Casimir bounds for a Heisenberg magnet on a graph of ten sites and 14 bonds

Site i has spin sᵢ and spin vector Sᵢ (ħ = 1). Enclose the lowest eigenvalue E₀ of
  (a) H = S₁·S₂ + 4S₁·S₃ + 3S₂·S₄ + 4S₃·S₄ + S₄·S₅ + 4S₄·S₆ + S₅·S₆ + 3S₅·S₇ + 3S₅·S₈ + 4S₅·S₉ + 3S₆·S₇ + 3S₆·S₈ + 4S₆·S₁₀ + S₉·S₁₀, with spin 1 on sites 1, 2, 3, 5, 6, 7, 8, 9 and 10; 1/2 on site 4
  (b) H = 3S₁·S₂ + 3S₁·S₃ + 3S₂·S₄ + 3S₃·S₄ + 2S₄·S₅ + 2S₄·S₆ + 2S₅·S₆ + 2S₅·S₇ + 2S₅·S₈ + 3S₅·S₉ + 2S₆·S₇ + 2S₆·S₈ + 3S₆·S₁₀ + S₉·S₁₀, with all spins 1/2
  (c) H = 2S₁·S₂ + 2S₁·S₃ + 2S₂·S₄ + 2S₃·S₄ + 2S₄·S₅ + 2S₄·S₆ + 2S₅·S₆ + S₅·S₇ + S₅·S₈ + 2S₅·S₉ + S₆·S₇ + S₆·S₈ + 2S₆·S₁₀ + 2S₉·S₁₀, with spin 5/2 on sites 1, 4, 7 and 8; 1/2 on sites 2, 3, 5, 6, 9 and 10

Bounds are rounded outwards (lower ones down, upper ones up). Percentages come from the rounded numbers as printed.

(a) Giving each term its own lowest eigenvalue, E₀ ≥ −66. Larger blocks can do better, and the addition of angular momenta solves some of them.

If the spins of two groups of sites add up to p ≥ q, the scalar product of their spin vectors is at least −q(p + 1). Allowing stars (a site with some of its neighbours), write H as the sum of the left sides in
  2S₂·S₄ ≥ −2·(1/2)·2 = −2
  S₆·S₁₀ ≥ −1·2 = −2
  S₁·(S₂ + S₃) ≥ −1·3 = −3
  3S₃·(S₁ + S₄) ≥ −3·1·(5/2) = −15/2
  S₄·(S₂ + S₃ + S₆) ≥ −(1/2)·4 = −2
  2S₅·(S₇ + S₈ + S₉) ≥ −2·1·4 = −8
  S₅·(S₄ + S₆ + S₇ + S₈ + S₉) ≥ −1·(11/2) = −11/2
  3S₆·(S₄ + S₇ + S₈ + S₁₀) ≥ −3·1·(9/2) = −27/2
  S₉·(S₅ + S₁₀) ≥ −3
The shared terms add up: 2 + 1 = 3 for S₂·S₄, S₅·S₇, S₅·S₈; 1 + 3 = 4 for S₆·S₁₀, S₁·S₃, S₄·S₆; 3 + 1 = 4 for S₃·S₄; 2 + 1 + 1 = 4 for S₅·S₉. So E₀ ≥ −93/2 = −46.5. Allowing fully connected groups gains nothing. Allowing bipartite blocks (two groups with every bond between them) gains nothing.

For an upper bound, take the state with
  S₁ + S₄ (spin 3/2) and S₂ + S₃ (spin 2) coupled to spin 1/2 down, with scalar product −9/2 and ⟨S₁ᶻ⟩ = 1/3, ⟨S₂ᶻ⟩ = ⟨S₃ᶻ⟩ = −1/2, ⟨S₄ᶻ⟩ = 1/6
  S₇ + S₉ (spin 2) and S₅ coupled to spin 1 up, with scalar product −3 and ⟨S₅ᶻ⟩ = −1/2, ⟨S₇ᶻ⟩ = ⟨S₉ᶻ⟩ = 3/4
  S₈ + S₁₀ (spin 2) and S₆ coupled to spin 1 up, with scalar product −3 and ⟨S₆ᶻ⟩ = −1/2, ⟨S₈ᶻ⟩ = ⟨S₁₀ᶻ⟩ = 3/4
In a group of sites at its largest spin p, Sᵢ acts as sᵢ/p times the group's spin, and an inner bond gives sᵢsⱼ. The moments follow from a rule: if spins p and q are coupled to total spin S with Sᶻ = S, the first has the mean z component [S(S+1) + p(p+1) − q(q+1)]/(2S + 2). A bond between separate factors of the state gives ⟨Sᵢᶻ⟩⟨Sⱼᶻ⟩. This gives ⟨H⟩ = −3/2 + 4·(−3/2) + 3·(−3/4) + 4·(−3/4) + (1/6)·(−1/2) + 4·(1/6)·(−1/2) + (−1/2)·(−1/2) + 3·(−3/2) + 3·(−1/2)·(3/4) + 4·(−3/2) + 3·(−1/2)·(3/4) + 3·(−3/2) + 4·(−3/2) + (3/4)·(3/4) = −1709/48 ≤ −35.6041.

Hence −46.5 ≤ E₀ ≤ −35.6041, a gap of 31% of the trial energy's depth below the spectrum's mean (at 0). Numerically (uncertified) E₀ ≈ −39.7726, so the lower bound has 62% of the slack.

(b) Term by term, E₀ ≥ −99/4.

Allowing stars, write H as the sum of the left sides in
  S₆·S₁₀ ≥ −(1/2)·(3/2) = −3/4
  3S₁·(S₂ + S₃) ≥ −3·(1/2)·2 = −3
  3S₄·(S₂ + S₃) ≥ −3
  2S₅·(S₄ + S₆ + S₇ + S₈ + S₉) ≥ −2·(1/2)·(7/2) = −7/2
  2S₆·(S₄ + S₇ + S₈ + S₁₀) ≥ −2·(1/2)·3 = −3
  S₉·(S₅ + S₁₀) ≥ −(1/2)·2 = −1
Here 1 + 2 = 3 for S₆·S₁₀; 2 + 1 = 3 for S₅·S₉. So E₀ ≥ −57/4 = −14.25. Allowing fully connected groups gains nothing. Allowing bipartite blocks gains nothing.

For an upper bound, take the state with
  S₂ + S₃ (spin 1) and S₁ + S₄ (spin 1) coupled to spin 0, with scalar product −2
  S₇ + S₈ + S₉ (spin 3/2) and S₅ coupled to spin 1 up, with scalar product −5/4 and ⟨S₅ᶻ⟩ = −1/4, ⟨S₇ᶻ⟩ = ⟨S₈ᶻ⟩ = ⟨S₉ᶻ⟩ = 5/12
  the singlet S₆·S₁₀ = −3/4
This gives ⟨H⟩ = 3·(−1/2) + 3·(−1/2) + 3·(−1/2) + 3·(−1/2) + 2·(−5/12) + 2·(−5/12) + 3·(−5/12) + 3·(−3/4) = −67/6 ≤ −11.1666.

Hence −14.25 ≤ E₀ ≤ −11.1666, a gap of 28% of the trial energy's depth below the spectrum's mean (at 0). Numerically E₀ ≈ −11.9253, so the lower bound has 75% of the slack.

(c) Term by term, E₀ ≥ −34.

Allowing stars, write H as the sum of the left sides in
  2S₂·(S₁ + S₄) ≥ −2·(1/2)·6 = −6
  2S₃·(S₁ + S₄) ≥ −6
  S₄·(S₅ + S₆) ≥ −1·(7/2) = −7/2
  S₅·(S₄ + S₆ + S₇ + S₈ + S₉) ≥ −(1/2)·(19/2) = −19/4
  S₆·(S₄ + S₅ + S₇ + S₈ + S₁₀) ≥ −19/4
  S₉·(S₅ + S₁₀) ≥ −1
  S₁₀·(S₆ + S₉) ≥ −1
Here 1 + 1 = 2 for S₄·S₅, S₄·S₆, S₅·S₆, S₅·S₉, S₆·S₁₀, S₉·S₁₀. So E₀ ≥ −27.

Over all pairs of a group with total spin S, Σ Sᵢ·Sⱼ = [S(S+1) − Σ sᵢ(sᵢ+1)]/2. Allowing fully connected groups, write H as the sum of the left sides in
  2S₂·(S₁ + S₄) ≥ −6
  2S₃·(S₁ + S₄) ≥ −6
  S₅·(S₄ + S₆ + S₇ + S₈ + S₉) ≥ −19/4
  S₆·(S₄ + S₇ + S₈ + S₁₀) ≥ −(1/2)·9 = −9/2
  S₉·(S₅ + S₁₀) ≥ −1
  S₁₀·(S₆ + S₉) ≥ −1
  S₄·S₅ + S₄·S₆ + S₅·S₆ ≥ (15/4 − 35/4 − 2·(3/4))/2 = −13/4
Here 1 + 1 = 2 for S₄·S₅, S₅·S₆, S₅·S₉, S₄·S₆, S₆·S₁₀, S₉·S₁₀. So E₀ ≥ −53/2 = −26.5. Allowing bipartite blocks gains nothing.

For an upper bound, take the state with
  S₁ + S₄ (spin 5) and S₂ + S₃ + S₅ (spin 3/2) coupled to spin 7/2 up, with scalar product −9 and ⟨S₁ᶻ⟩ = ⟨S₄ᶻ⟩ = 7/3, ⟨S₂ᶻ⟩ = ⟨S₃ᶻ⟩ = ⟨S₅ᶻ⟩ = −7/18
  S₇ + S₈ (spin 5) and S₆ coupled to spin 9/2 up, with scalar product −3 and ⟨S₆ᶻ⟩ = −9/22, ⟨S₇ᶻ⟩ = ⟨S₈ᶻ⟩ = 27/11
  the singlet S₉·S₁₀ = −3/4
This gives ⟨H⟩ = 2·(−3/2) + 2·(−3/2) + 2·(−3/2) + 2·(−3/2) + 2·(−3/2) + 2·(7/3)·(−9/22) + 2·(−7/18)·(−9/22) + (−7/18)·(27/11) + (−7/18)·(27/11) − 3/2 − 3/2 + 2·(−3/4) = −23.

Hence −26.5 ≤ E₀ ≤ −23, a gap of 15% of the trial energy's depth below the spectrum's mean (at 0).